A donor and its image at an impenetrable interface

Let r₁ and r₂ be the distances from z = −3 and z = 3 on the axis. An electron is kept to z > 0, with ψ = 0 on the boundary and H = −½∇² + 0.25/r₁ − 1/r₂ (its own image is neglected), in effective atomic units. Enclose E, the lowest level that is odd in y, in the continuum (y, z) plane.

Bounds are rounded outwards (lower ones down, upper ones up), as are the least and greatest ratios before they are added. Gaps come from the printed numbers.

Removing the wall and the repulsion gives E ≥ −2/9.

With ξ, η = (r₁ ± r₂)/6 and ψ = y f(ξ)g(η), 2r₁r₂(H − ε)ψ/ψ = α(ξ) + β(η), where
  αf = (1 − ξ²)f″ − 3ξf′ − (18εξ² + 4.5ξ)f,
  βg = (η² − 1)g″ + 3ηg′ + (18εη² − 7.5η)g.
For positive f and g that vanish at the wall, min α + min β ≥ 0 proves E ≥ ε, and max α + max β ≤ 0 proves E ≤ ε, since (H − ε)ψ/ψ then has one sign (Barta). Write ε = −p²/18. Put t = (ξ − 1)/(ξ + 1) in f and η = 1 − t in g, with derivatives in t from now on. The form f = e^(−pξ)(ξ + 1)^σ u(t), with σ = 2.25/p − 1.5, keeps α bounded. When a quotient's numerator and denominator are expanded in t^j(1 − t)^(n − j), it is a weighted mean of the ratios of their coefficients.

At p = 1.74:
  841αu = −(841t − 1682t² + 841t³)u″ − (1261.5 − 7883.36t + 768.5t²)u′ + (3412.7316 + 51t)u,
  u = 1,
  α = (3412.7316 + 51t)/841,
  with ratios 3412.7316/841 ≈ 4.0579, 3463.7316/841 ≈ 4.1186.
  βg = −(2t − t²)g″ − (3 − 3t)g′ − (10.5276 − 13.5552t + 3.0276t²)g, and a finite β needs g″(1) = 0,
  g = (1 − t)(27 − 32t + 27t² − 15t³ + 8t⁴ − 3t⁵ + t⁶) = 27 − 59t + 59t² − 42t³ + 23t⁴ − 11t⁵ + 4t⁶ − t⁷,
  β = (−107.2452 + 112.8736t − 35.7568t² − 73.2124t³ + 93.706t⁴ − 48.5616t⁵ − 12.414t⁶ + 22.638t⁷ − 3.0276t⁸)/(27 − 32t + 27t² − 15t³ + 8t⁴ − 3t⁵ + t⁶),
  with ratios −107.2452/27 ≈ −3.9720, −745.088/184 ≈ −4.0494, −2248.5072/559 ≈ −4.0224, −3923.1388/987 ≈ −3.9748, −4365.296/1108 ≈ −3.9398, −3176.1528/811 ≈ −3.9163, −1496.8588/379 ≈ −3.9495, −421.5/104 ≈ −4.0529, −51/13 ≈ −3.9231.
Since 4.057 − 4.053 > 0, E ≥ −0.16820.

At p = 1.71:
  722αu = −(722t − 1444t² + 722t³)u″ − (1083 − 6648.48t + 627t²)u′ + (2765.5602 + 42t)u,
  u = 101 − t,
  α = (280404.5802 − 5172.0402t + 585t²)/[722(101 − t)],
  with ratios 280404.5802/72922 ≈ 3.8453, 555637.1202/145122 ≈ 3.8288, 275817.54/72200 ≈ 3.8202.
  βg = −(2t − t²)g″ − (3 − 3t)g′ − (10.4241 − 13.3482t + 2.9241t²)g,
  g = (1 − t)(29 − 34t + 27t² − 11t³ + 2t⁴ + t⁵) = 29 − 63t + 61t² − 38t³ + 13t⁴ − t⁵ − t⁶,
  β = (−113.2989 + 131.5172t − 144.0884t² + 212.4859t³ − 241.6291t⁴ + 96.4374t⁵ + 7.5t⁶ − 2.9241t⁷)/(29 − 34t + 27t² − 11t³ + 2t⁴ + t⁵),
  with ratios −113.2989/29 ≈ −3.9069, −661.5751/169 ≈ −3.9146, −1734.2621/432 ≈ −4.0145, −2500.6596/629 ≈ −3.9756, −2167.687/563 ≈ −3.8502, −1200.9374/310 ≈ −3.8740, −399/98 ≈ −4.0714, −54/14 ≈ −3.8571.
Since 3.846 − 3.850 < 0, E ≤ −0.16245.

Polynomials fitted to flatten α and β do better, and are checked exactly. Numerical solutions guide the fits and each ε. The ranges are taken at ε ≈ E, and gaps are relative to the free level's binding 2/9 for charge 1. Degree 2 was dropped as too coarse.
degree | range of α | range of β | lower | upper | relative gap | seconds
3 | 6.3e-6 | 0.89 | −0.184 | −0.146 | 0.17 | 0.1
4 | 5.3e-7 | 0.88 | −0.185 | −0.150 | 0.16 | 0.1
6 | 6.9e-9 | 0.034 | −0.1663 | −0.1650 | 0.0059 | 0.1
8 | 1.4e-10 | 0.0015 | −0.165705 | −0.165651 | 2.4e-4 | 0.1
11 | 6.7e-13 | 1.3e-5 | −0.16567861 | −0.16567816 | 2.0e-6 | 0.2
15 | 2.4e-15 | 1.8e-8 | −0.16567838671 | −0.16567838607 | 2.9e-9 | 0.3
α and β approach the separation constants 3.968 and −3.968 (uncertified).

Varying the nucleus's z:
nucleus's z | lower | upper
2.1 | −0.13083 | −0.13082
2.7 | −0.15632 | −0.15631
3 | −0.16568 | −0.16567
4.2 | −0.18805 | −0.18804